Au¹⁵⁺ with a weaker or stronger exclusion principle

The gold ion Au¹⁵⁺ has 64 electrons and a fixed nucleus, with H = Σᵢ(−½∇ᵢ² − 79/rᵢ) + W (continuum, nonrelativistic, atomic units), where W sums 1/rᵢⱼ over 2016 pairs. Suppose that the electrons were fermions with g spin states: g = 2 is the real case, and g = 64 has the same lowest energy as bosons. Bound the lowest energy E(g) for g = 1, 2, 6, 8, 12 and 64.

Bounds on energies and on their ratios are rounded outwards (lower ones down, upper ones up). Gaps and percentages come from the printed numbers.

Without W, shell n holds gn² particles at −3120.5/n²:

g | shell populations | Σ 1/(2n²) | E(g) ≥
1 | 1, 4, 9, 16, 25, 9 | 21/8 | −16383
2 | 2, 8, 18, 32, 4 | 102/25 | −25464
6 | 6, 24, 34 | 71/9 | −49235
8 | 8, 32, 24 | 28/3 | −58250
12 | 12, 48, 4 | 110/9 | −76279
64 | 64 | 32 | −199712

Smearing the 64 electrons to Gaussians of width s lowers their repulsion, and their difference from a screening charge (charges q shaped like exp(−r²/a²)) has a positive Coulomb energy. Dropping that square gives Onsager's inequality W ≥ Σᵢu(rᵢ) − D, with u(r) = maxₛ[Σq erf(r/√(a² + s²))/r − 1/(√(2π)s)] and D = ΣΣqq′/√(π(a² + a′²)). That leaves independent electrons, whose lowest levels we add up. This holds for every g, with g(2l + 1) places in each level of −½∇² − 79/r + u.

For g = 1, (q, a) = (2.8, 0.037), (9.9, 0.12), (22.4, 0.33), (28.4, 0.79) gives D ≤ 3948.02 and, per electron, the lower bounds 1s −2863.02, 2s −560.29, 2p³ −552.10, 3s −172.83, 3p³ −167.96, 3d⁵ −158.35, 4s −61.21, 4p³ −58.48, 4d⁵ −53.14, 4f⁷ −45.52, 5s −23.81, 5p³ −22.38, 5d⁵ −19.62, 5f⁷ −15.73, 6s −11.12, 5g⁹ −10.91, 6p³ −10.45, 6d⁵ −9.18, so E(1) ≥ −7854.78 − 3948.02 ≥ −11803. Hartree–Fock for 1s 2s 2p³ 3s 3p³ 3d⁵ 4s 4p³ 4d⁵ 4f⁷ 5s 5p³ 5d⁵ 5f⁷ 5g⁹ 6s 6p³ 6d⁵ gives E(1) ≤ −11655.

For g = 2, (q, a) = (2, 0.02), (7.2, 0.06), (18.4, 0.16), (35.6, 0.43) gives D ≤ 6297.52 (the unrounded sum of self-energies near 79.8, 345, 844, 1176 and cross terms near 257, 258, 187, 875, 666, 1611) and, per electron, the lower bounds 1s² −2723.60, 2s² −469.28, 2p⁶ −453.31, 3s² −120.50, 3p⁶ −112.67, 3d¹⁰ −97.69, 4s² −35.63, 4p⁶ −32.15, 4d¹⁰ −25.62, 4f¹⁴ −16.69, 5s² −14.59, 5p² −13.28, so E(2) ≥ −11809.30 − 6297.52 ≥ −18107. Hartree–Fock for [Kr] 4d¹⁰ 4f¹⁴ 5s² 5p² gives E(2) ≤ −17791.

For g = 6, (q, a) = (3.5, 0.013), (4.7, 0.033), (19.7, 0.07), (35.9, 0.24) gives D ≤ 12531.13 and, per electron, the lower bounds 1s⁶ −2376.55, 2s⁶ −302.05, 2p¹⁸ −265.18, 3s⁶ −57.22, 3p¹⁸ −46.20, 3d¹⁰ −28.00, so E(6) ≥ −22299.76 − 12531.13 ≥ −34831. Hartree–Fock for 1s⁶ 2s⁶ 2p¹⁸ 3s⁶ 3p¹⁸ 3d¹⁰ gives E(6) ≤ −34012.

For g = 8, (q, a) = (4.1, 0.012), (5.1, 0.029), (26.8, 0.071), (27.6, 0.25) gives D ≤ 15005.37 and, per electron, the lower bounds 1s⁸ −2253.32, 2s⁸ −256.46, 2p²⁴ −213.10, 3s⁸ −50.01, 3p¹⁶ −39.15, so E(8) ≥ −26219.12 − 15005.37 ≥ −41225. Hartree–Fock for 1s⁸ 2s⁸ 2p²⁴ 3s⁸ 3p¹⁶ gives E(8) ≤ −40189.

For g = 12, (q, a) = (4.1, 0.01), (8, 0.023), (38.5, 0.079), (12.9, 0.19) gives D ≤ 21197.32 and, per electron, the lower bounds 1s¹² −2027.75, 2s¹² −167.52, 2p³⁶ −117.60, 3s⁴ −34.66, so E(12) ≥ −30715.48 − 21197.32 ≥ −51913. Hartree–Fock for 1s¹² 2s¹² 2p³⁶ 3s⁴ gives E(12) ≤ −50429.

For g = 64, (q, a) = (3, 0.0065), (16.8, 0.013), (31.6, 0.024), (12.6, 0.046) gives D ≤ 71925.13 (the unrounded sum of self-energies near 552, 8661, 16599, 1377 and cross terms near 3913, 4302, 918, 21947, 4997, 8659) and, per electron, the lower bounds 1s⁶⁴ −746.20, so E(64) ≥ −47756.80 − 71925.13 ≥ −119682. Hartree–Fock for 1s⁶⁴ gives E(64) ≤ −114436. By hand, 64 copies of exp(−ζr) with ζ = 79 − 5 × 63/16 = 59.3125 give −64ζ²/2 ≤ −112575.

Each gap, split by evaluating the steps in the determinant, against its exchange and self-interaction energy X (uncertified):

g | gap | gap/upper bound's size | smearing loss | dropped square | the rest | X | gap/X
1 | 148 | 1.3% | 54 | 92 | 2 | 259 | 0.57
2 | 316 | 1.8% | 137 | 176 | 3 | 328 | 0.96
6 | 819 | 2.4% | 362 | 451 | 6 | 470 | 1.7
8 | 1036 | 2.6% | 452 | 575 | 9 | 518 | 2.0
12 | 1484 | 2.9% | 631 | 842 | 11 | 614 | 2.4
64 | 5246 | 4.6% | 2027 | 3176 | 43 | 1123 | 4.7

Thomas–Fermi theory would make E proportional to g^(2/3), which ratios of the bounds can test.

g | (g/2)^(2/3) | E(g)/E(2), certified | that scaling is
1 | 0.630 | 0.643 to 0.664 | too small
6 | 2.080 | 1.878 to 1.958 | too large
8 | 2.520 | 2.219 to 2.318 | too large
12 | 3.302 | 2.785 to 2.918 | too large
64 | 10.079 | 6.319 to 6.728 | too large

So the exclusion principle costs Au¹⁵⁺ between 96329 and 101891 hartree.